An electron in a layer with a magnetic field and a Robin wall: local-energy bounds

In effective atomic units, H = −½ d²/dz² + 2z² acts in the 1D continuum region 0 < z < 1, with ∂ψ/∂z = ψ at z = 0 and ψ = 0 at z = 1. A magnetic field B = 2 lies in the plane of the walls, and the momentum along them centres its parabola at z = 0. Bound E, the lowest level, from both sides.

Bounds, including intermediate ones, are rounded outwards (lower ones down, upper ones up). Gaps and shortfalls come from the printed numbers.

Since 2z² ≥ 0, and the lowest level without it is at least 2.057, E ≥ 2.057.

Put z = x and write ψ = f(x). On 0 < x < 1,
  Hf = [−f″ + 4x² f]/2.
The boundary conditions are f′(0) = f(0) and f(1) = 0. If f > 0 inside, E lies between the extremes of the local energy e = Hf/f (Barta). For e to stay finite, f needs f″(1) = 0.

Degree 3 allows:
  f = (1 − x)(1 + 2x − x²) = 1 + x − 3x² + x³,
  f′ = 1 − 6x + 3x²,
  f″ = −6 + 6x,
  2·Hf = 6 − 6x + 4x² + 4x³ − 12x⁴ + 4x⁵,
  e = (3 + 2x² + 4x³ − 2x⁴)/(1 + 2x − x²).
Expand both polynomials in x^j(1 − x)^(4 − j):
j | numerator | denominator | ratio
0 | 3 | 1 | 3.00
1 | 12 | 6 | 2.00
2 | 20 | 11 | 1.82
3 | 20 | 8 | 2.50
4 | 7 | 2 | 3.50
The denominators are positive, so f has no other zero and e is a weighted mean of the ratios. Rows 2 and 4, rounded outwards, prove 1.81 ≤ E ≤ 3.50.

Degree 5 does better:
  f = (1 − x)(3 + 6x − x² − 4x³ + 2x⁴) = 3 + 3x − 7x² − 3x³ + 6x⁴ − 2x⁵,
  f′ = 3 − 14x − 9x² + 24x³ − 10x⁴,
  f″ = −14 − 18x + 72x² − 40x³,
  2·Hf = 14 + 18x − 60x² + 52x³ − 28x⁴ − 12x⁵ + 24x⁶ − 8x⁷,
  e = (7 + 16x − 14x² + 12x³ − 2x⁴ − 8x⁵ + 4x⁶)/(3 + 6x − x² − 4x³ + 2x⁴).
Expand both polynomials in x^j(1 − x)^(6 − j):
j | numerator | denominator | ratio
0 | 7 | 3 | 2.333
1 | 58 | 24 | 2.417
2 | 171 | 74 | 2.311
3 | 256 | 112 | 2.286
4 | 215 | 89 | 2.416
5 | 90 | 36 | 2.500
6 | 15 | 6 | 2.500
Rows 3 and 5, rounded outwards, prove 2.285 ≤ E ≤ 2.500. Subdivision sharpens that to 2.333 ≤ E ≤ 2.500, with e least at x = 0.

The next level is Δ ≈ 10.3 higher. Polynomials fitted to flatten e about a numerical solution's energy, checked exactly, give:
degree | lower | upper | gap/Δ | seconds
5 | 2.345 | 2.381 | 0.0035 | 0.008
7 | 2.3600 | 2.3645 | 4.4e-4 | 0.01
9 | 2.362202 | 2.362280 | 7.6e-6 | 0.02
11 | 2.3622396 | 2.3622420 | 2.3e-7 | 0.02

At E ≈ 2.362 the eigenfunction's series begins 1 + x − 2.36x² − 0.787x³ + 1.26x⁴ + 0.386x⁵, and f/3 begins 1 + x − 2.33x² − x³ + 2x⁴ − 0.667x⁵. The printed f of degree 5 has ⟨z⟩ ≈ 0.3243, against 0.3236 for the eigenfunction (both uncertified). Its bounds are 0.016 Δ apart, while its mean energy is only 4.2e-6 Δ above E (from unrounded values). The comparison bound falls short of the best upper bound by 0.030 Δ (potential's minimum).

Local-energy bounds on the same level as the outer wall moves:
outer wall's z | lower | upper
0.7 | 3.908 | 3.909
0.9 | 2.701 | 2.702
1 | 2.362 | 2.363
1.3 | 1.837 | 1.838